Completing the square for HeH₂³⁺ as an evenly spaced chain

Nuclei 1–3, of charges 1, 2, 1, are fixed on the z axis at 0, 2.5 and 5. An electron in ℝ³, at distances r₁, r₂, r₃ from them, has H = −½Δ − 1/r₁ − 2/r₂ − 1/r₃ in atomic units. We bound its ground energy E from below by an inequality that holds point by point.

Bounds are rounded outwards (lower ones down, upper ones up), and the proved floor on W also leaves a small margin. Gaps, and the percentages of them closed, come from the printed numbers.

For any real vector field F, ‖∇ψ + Fψ‖² ≥ 0 shows that E is at least the infimum of W = V + ½div F − ½|F|², V being H's potential. With unit vectors uᵢ pointing away from the nuclei, div uᵢ = 2/rᵢ. So F = u₁ + 2u₂ + u₃ cancels V exactly, but reaches |F| = 4 far away and proves only E ≥ −8.

The point group D∞h makes the sites within {1,3} equivalent. The distances are
site | to 1 | to 2 | to 3
1 | 0 | 2.5 | 5
2 | 2.5 | 0 | 2.5

Keep those cusps but let F = Σ fᵢuᵢ weaken with tᵢ = rᵢ/(rᵢ + 2.5). Then V + ½div F = Σ [(fᵢ − Zᵢ)/rᵢ + ½uᵢ·∇fᵢ], Zᵢ being the charges. Tuning the coefficients, and then searching among round ones nearby, gives
f₁ = 1 − 4t₁ − 4.6t₁² + 1.2t₁t₂ + 0.4t₁t₃,
f₂ = 2 − 0.7t₂ + 3.4t₂² + 4.8t₂(t₁+t₃),
and the others by symmetry. Far away every t is 1, so Σ fᵢ = 2×(−6) + 14.3 = 2.3 and W = −2.645. At some nearer points, in floating point, with W from the two rounded columns before it:
point | all tᵢ | all fᵢ | V + ½div F | ½F² | W
midway 1–2 | 0.33 0.33 0.60 | −0.63 3.64 −2.74 | −1.400 | 1.175 | −2.575
2.5 beyond 1, seen from the centroid | 0.50 0.67 0.75 | −1.60 7.04 −3.84 | −0.706 | 1.291 | −1.997
At a nucleus W stays finite, but can depend on the direction of approach: −2.54 ± 0.26 at 1 and −2.84 at 2. The lowest value that a search finds is −2.8400, at nucleus 2. Points prove nothing between them, so interval arithmetic covers space, up to symmetry, with about 9000 boxes, and proves W ≥ −2.841 in all of them and beyond. Hence E ≥ −2.841.

W is concave in the coefficients, so tuning them is a convex problem. The proved floors below come from unrounded coefficients, tuned with a penalty on their size and a margin far away to spare boxes; the last column is the optimum without those, on sample points and uncertified. If ten million boxes give no proof, the penalty is raised, and the table counts only the last try. Gaps are measured from the top of −2.8059 ≤ E ≤ −2.7964, which 20 Sturmian shells give in 0.1 s.
terms in fᵢ | coefficients | E ≥ | gap/(−E) | boxes | time | optimum
tᵢ | 2 | −3.83 | 37% | 400 | 0.2 s | −3.81
up to tᵢ² | 4 | −3.2 | 14% | 800 | 0.3 s | −3.19
up to tᵢ⁴ | 8 | −2.839 | 1.5% | 300000 | 0.6 s | −2.829
up to tᵢ², tᵢtⱼ | 7 | −2.831 | 1.2% | 20000 | 0.4 s | −2.829
up to tᵢ³, tᵢtⱼ | 9 | −2.822 | 0.92% | 40000 | 0.6 s | −2.821
up to tᵢ⁴, tᵢtⱼ, tᵢ²tⱼ, tᵢtⱼ² | 17 | −2.8052 | 0.31% | 90000 | 0.9 s | −2.8040

From the optimum −3.19, two more powers of tᵢ close 92% of the gap, and the products tᵢtⱼ instead close 92%. Leaving out one product and its symmetric partners lowers the optimum −2.829 to −2.852 for t₁t₂ (2.5 apart), but widens the fourth row's optimal gap by under a fifth for t₁t₃ (5 apart).